Ising model on the centred rectangular lattice, with J₁, J₂, J₃, J₅, J₆ and J₇

The infinite centred rectangular lattice consists of the integer points (x, y) with x + y even, with metric R² = x² + 2y². Each site has a spin σ = ±1, and H = Σ J σᵢσⱼ, counting each pair once, with couplings labelled by symmetry class.

class | R² | example | pairs per site
1 | 3 | (0,0) to (1,1) | 2
2 | 4 | (0,0) to (2,0) | 1
3 | 8 | (0,0) to (0,2) | 1
5 | 12 | (0,0) to (2,2) | 2
6 | 16 | (0,0) to (4,0) | 1
7 | 19 | (0,0) to (1,3) | 2

Bound the ground-state energy per site, E₀, for (J₁, J₂, J₃, J₅, J₆, J₇) = (3, −1, −1, 1, 1, −1), (−8, 2, 3, 1, 2, −1), (6, 2, 3, 6, −4, −3) and (10, 1, 3, 2, −1, −1).

With spatial averages C = ⟨σᵢσⱼ⟩, the energy per site is E = 2J₁C₁ + J₂C₂ + J₃C₃ + 2J₅C₅ + J₆C₆ + 2J₇C₇. An inequality that holds in every state of a small cluster can be averaged over all the cluster's symmetry images. That makes it a linear constraint on these moments in any configuration, periodic or not. Below, a, b, c, … are the values on a cluster's sites, in order, and brackets give the classes of their pairs. Each step adds a constraint that the last optimum violates, and minimizes E again. The steps were picked from a wider search, with the final certificate known.

For (3, −1, −1, 1, 1, −1), E = 6C₁ − C₂ − C₃ + 2C₅ + C₆ − 2C₇. Term by term, E ≥ −13 at the moments (C₁, C₂, C₃, C₅, C₆, C₇) = (−1, 1, 1, −1, −1, 1).
On the straight row a (0,0), b (1,1), c (2,2) [ab, bc in class 1; ac in 5], ⟨(a+b+c)²⟩ = 3 + 4C₁ + 2C₅ ≥ 1, as the sum is odd, so L₁ = 1 + 2C₁ + C₅ ≥ 0. It was −2 at the last optimum; now linear programming gives E ≥ −9 at (−1, 1, 1, 1, −1, 1).
On the triangle a (0,−2), b (0,0), c (1,1) [bc in 1; ab in 3; ac in 7], (b+c−a)² ≥ 1 gives L₂ = 1 + C₁ − C₃ − C₇ ≥ 0. It was −2; now E ≥ −7 at (−1, 1, −1, 1, −1, 1).
On (−2,0), (0,0), (2,0) [ab, bc in 2; ac in 6], (a−b+c)² ≥ 1 gives L₃ = 1 − 2C₂ + C₆ ≥ 0. It was −2; now E ≥ −6 at (−1, 0, −1, 1, −1, 1).
On (0,0), (1,1), (0,2) [ab, bc in 1; ac in 3], (a+b+c)² ≥ 1 gives L₄ = 1 + 2C₁ + C₃ ≥ 0. It was −2; now E ≥ −16/3 at (−1/3, 0, −1/3, −1/3, −1, 1).
On (−2,0), (2,0), (0,2) [ac, bc in 5; ab in 6], (a+b+c)² ≥ 1 gives L₅ = 1 + 2C₅ + C₆ ≥ 0. It was −2/3; now E ≥ −5 at (−1/2, 0, 0, 0, −1, 1/2).
The certificate is E + 5 = L₁ + 2L₂ + (1/2)L₃ + L₄ + (1/2)L₅, in which no term is negative. From above, a search of periodic cells suggests σ = −1 only where 3x − y ≡ 0, 2 mod 8 (4-site cell). Per cell 6 of 8, 2 of 4, 2 of 4, 4 of 8, 4 of 4 and 2 of 8 pairs are antiparallel, which matches the optimum, so E₀ = −5.
Relative to the ordering energy (a uniformly random configuration’s energy minus this one’s), 5, the gap went 160%, 80%, 40%, 20%, 6.7%, 0, and dropping one constraint reopens it to 40% (L₁), 60% (L₂), 20% (L₃), 20% (L₄) or 6.7% (L₅). For general couplings the multipliers are J₁ − J₃ + 3J₇ on L₁, −2J₇ on L₂, −J₂/2 on L₃, J₃ − 2J₇ on L₄, (J₃ + 2J₅ − J₁ − 3J₇)/2 on L₅ and (J₁ + J₂ − J₃ − 2J₅ + 2J₆ + 3J₇)/2 on (1 + C₆). Varying J₃ alone, the proof holds for −2 ≤ J₃ ≤ −1. Below −2 the structure is beaten by σ = −1 only where x ≡ 0, 1, 3, 6 mod 8 (8-site cell), with moments (−1/2, 0, 1, 0, −1, −1/2).

For (−8, 2, 3, 1, 2, −1), E = −16C₁ + 2C₂ + 3C₃ + 2C₅ + 2C₆ − 2C₇. With L₁ to L₅, E ≥ −25 at (1, −1, −1, 0, −1, 1).
On the sites of L₄, (a−b+c)² ≥ 1 gives L₆ = 1 − 2C₁ + C₃ ≥ 0. It was −2; now E ≥ −19 at (1, −1, 1, 0, −1, 1).
On (0,0), (2,0), (1,1) [ac, bc in 1; ab in 2], (a+b−c)² ≥ 1 gives L₇ = 1 − 2C₁ + C₂ ≥ 0. It was −2; now E ≥ −13 at (1, 1, 1, −1, 1, 1).
On (0,−2), (2,0), (1,1) [bc in 1; ab in 5; ac in 7], (a+b−c)² ≥ 1 gives L₈ = 1 − C₁ + C₅ − C₇ ≥ 0. It was −2; now E ≥ −11 at (1/2, 0, 0, 0, −1, 1/2).
On a (1,−1), b (0,0), c (2,0), d (1,1), e (0,2) [ab, ac, bd, cd, de in 1; bc in 2; ad, be in 3; ce in 5; ae in 7], ⟨(b+c+e−a−d)²⟩ = 5 − 10C₁ + 2C₂ + 4C₃ + 2C₅ − 2C₇ ≥ 1, so L₉ = 2 − 5C₁ + C₂ + 2C₃ + C₅ − C₇ ≥ 0. It was −1; now E ≥ −19/2 at (1/2, 0, 1/2, 0, −1, 1/2).
The certificate is E + 19/2 = (7/4)L₃ + 4L₇ + (1/2)L₈ + (3/2)L₉ + (1/4)(1 + C₆). Take σ = −1 only at (−2,0), (0,0), (−1,1), (1,1), (0,2), (2,2), (−1,3), (1,3), with periods (0,4), (8,0) (16-site cell). Per cell 8 of 32, 8 of 16, 4 of 16, 16 of 32, 16 of 16 and 8 of 32 pairs are antiparallel, which matches the optimum, so E₀ = −19/2.
Relative to the ordering energy, 19/2, the gap went 163%, 100%, 37%, 16%, 0, and dropping one constraint reopens it to 37% (L₃), 37% (L₇), 1.8% (L₈) or 16% (L₉). For general couplings the multipliers are (2J₇ − 2J₁ − 2J₂ − J₃)/4 on L₃, J₅ + J₇ on L₅, J₇ − J₁ − J₃ on L₇, (−J₃ − 4J₇)/2 on L₈, J₃/2 on L₉ and (2J₁ + 2J₂ + J₃ − 4J₅ + 4J₆ − 6J₇)/4 on (1 + C₆). Varying J₇ alone, the proof holds for −1 ≤ J₇ ≤ −5/6.

For (6, 2, 3, 6, −4, −3), E = 12C₁ + 2C₂ + 3C₃ + 12C₅ − 4C₆ − 6C₇. With L₁ to L₉, E ≥ −21 at (−1/3, −1, −1/3, −1/3, 1, 1).
On (0,0), (2,0), (0,2) [ab in 2; ac in 3; bc in 5], (a+b+c)² ≥ 1 gives L₁₀ = 1 + C₂ + C₃ + C₅ ≥ 0. It was −2/3; now E ≥ −59/3 at (−1/3, −1/3, −1/3, −1/3, 1, 1).
On (0,0), (2,0), (1,3) [ab in 2; ac, bc in 7], (a+b−c)² ≥ 1 gives L₁₁ = 1 + C₂ − 2C₇ ≥ 0. It was −4/3; now E ≥ −93/5 at (−1/5, 1/5, −3/5, −3/5, 1, 3/5).
On a (1,−1), b (0,0), c (2,0), d (0,2), e (2,2) [ab, ac in 1; bc, de in 2; bd, ce in 3; be, cd in 5; ad, ae in 7], ⟨(b+c+d+e−a)²⟩ = 5 − 4C₁ + 4C₂ + 4C₃ + 4C₅ − 4C₇ ≥ 1, so L₁₂ = 1 − C₁ + C₂ + C₃ + C₅ − C₇ ≥ 0. It was −2/5; now E ≥ −18 at (−1/4, 1/2, −1/2, −1/2, 1, 3/4).
On (0,0), (4,0), (1,3) [ab in 6; ac in 7; bc in a further class 9, with R² = 27], (b+c−a)² ≥ 1 gives 1 − C₆ − C₇ + C₉ ≥ 0. On a (0,0), b (2,0), c (1,1), d (−1,3), e (1,3) [ac, bc in 1; ab, de in 2; ce in 3; cd in 5; ad, ae, be in 7; bd in 9], ⟨(c+d+e−a−b)²⟩ = 5 − 4C₁ + 4C₂ + 2C₃ + 2C₅ − 6C₇ − 2C₉ ≥ 1, so 2 − 2C₁ + 2C₂ + C₃ + C₅ − 3C₇ − C₉ ≥ 0. Adding these two cancels C₉ and leaves L₁₃ = 3 − 2C₁ + 2C₂ + C₃ + C₅ − C₆ − 4C₇ ≥ 0. It was −1/2; now E ≥ −89/5 at (−1/5, 3/5, −3/5, −3/5, 1, 3/5).
The certificate is E + 89/5 = (36/5)L₁ + (7/5)L₄ + (16/5)L₈ + (6/5)L₁₂ + (2/5)L₁₃ + (18/5)(1 − C₆). Take σ = −1 only at (0,−4), (1,−3), (1,−1), (3,−1), (0,0), (2,0), (0,2), (1,3), (3,3), (0,6), with periods (4,0), (2,10) (20-site cell). Per cell 24 of 40, 4 of 20, 16 of 20, 32 of 40, 0 of 20 and 8 of 40 pairs are antiparallel, which matches the optimum, so E₀ = −89/5.
Relative to the ordering energy, 89/5, the gap went 18%, 10%, 4.5%, 1.1%, 0, and dropping one constraint reopens it to 40% (L₁), 3.9% (L₄), 6.7% (L₈), 1.9% (L₁₂) or 1.1% (L₁₃). As C₁ = −1/5 + (3/10)L₁ + (1/10)L₄ − (1/5)L₈ − (1/5)L₁₂ + (1/10)L₁₃ − (1/10)(1 − C₆), any configuration within ε of E₀ has −1/5 − (1/6)ε ≤ C₁ ≤ −1/5 + (1/4)ε.

For (10, 1, 3, 2, −1, −1), E = 20C₁ + C₂ + 3C₃ + 4C₅ − C₆ − 2C₇. With L₁ to L₁₃, E ≥ −13 at (−1, −1, 1, 1, 1, −1).
On the sites of L₇, (a+b+c)² ≥ 1 gives L₁₄ = 1 + 2C₁ + C₂ ≥ 0. It was −2; now E ≥ −12 at (−1/2, 0, 0, 0, 1, 1/2).
On a (0,0), b (2,0), c (−1,1), d (1,1), e (3,1), f (0,2) [ac, ad, bd, be, cf, df in 1; ab, cd, de in 2; af in 3; ae, bc, ef in a further class 4, with R² = 11; bf in 5; ce in 6], ⟨(a+b+2c+d−e+f)²⟩ = 9 + 12C₁ + 4C₂ + 2C₃ + 2C₅ − 4C₆ ≥ 1, so L₁₅ = 4 + 6C₁ + 2C₂ + C₃ + C₅ − 2C₆ ≥ 0. It was −1; now E ≥ −81/7 at (−3/7, 3/7, −1/7, −1/7, 1, 5/7).
On (0,0), (4,0), (1,3) [ab in 6; ac in 7; bc in 9], (b+c−a)² ≥ 1 gives 1 − C₆ − C₇ + C₉ ≥ 0. On a (0,0), b (2,0), c (1,1), d (−1,3), e (1,3) [ac, bc in 1; ab, de in 2; ce in 3; cd in 5; ad, ae, be in 7; bd in 9], ⟨(a+b+c−d−e)²⟩ = 5 + 4C₁ + 4C₂ − 2C₃ − 2C₅ − 6C₇ − 2C₉ ≥ 1, so 2 + 2C₁ + 2C₂ − C₃ − C₅ − 3C₇ − C₉ ≥ 0. Adding these two cancels C₉ and leaves L₁₆ = 3 + 2C₁ + 2C₂ − C₃ − C₅ − C₆ − 4C₇ ≥ 0. It was −4/7; now E ≥ −23/2 at (−1/2, 1/2, 0, 0, 1, 1/2).
The certificate is E + 23/2 = (15/4)L₁ + (3/2)L₂ + (17/4)L₄ + (3/8)L₁₅ + (1/8)L₁₆ + (1/8)(1 − C₆). Take σ = −1 only where 4x + y ≡ 0, 1, 2, 3, 7, 8, 9, 10 mod 16 (16-site cell). Per cell 24 of 32, 4 of 16, 8 of 16, 16 of 32, 0 of 16 and 8 of 32 pairs are antiparallel, which matches the optimum, so E₀ = −23/2.
Relative to the ordering energy, 23/2, the gap went 13%, 4.3%, 0.62%, 0, and dropping one constraint reopens it to 34% (L₁), 13% (L₂), 48% (L₄), 2.6% (L₁₅) or 0.62% (L₁₆). The simpler choice of σ = −1 only where 5x − y ≡ 0, 2, 4, 10, 12 mod 20 (10-site cell) has moments (−3/5, 3/5, 1/5, 1/5, 1, 1/5), so the certificate's nonzero term is L₁₆ = 4/5, and it lies (1/8)·(4/5) = 1/10 above the lower bound.

The searches whose results were kept took 0.1 s, with candidate clusters and inequalities already listed.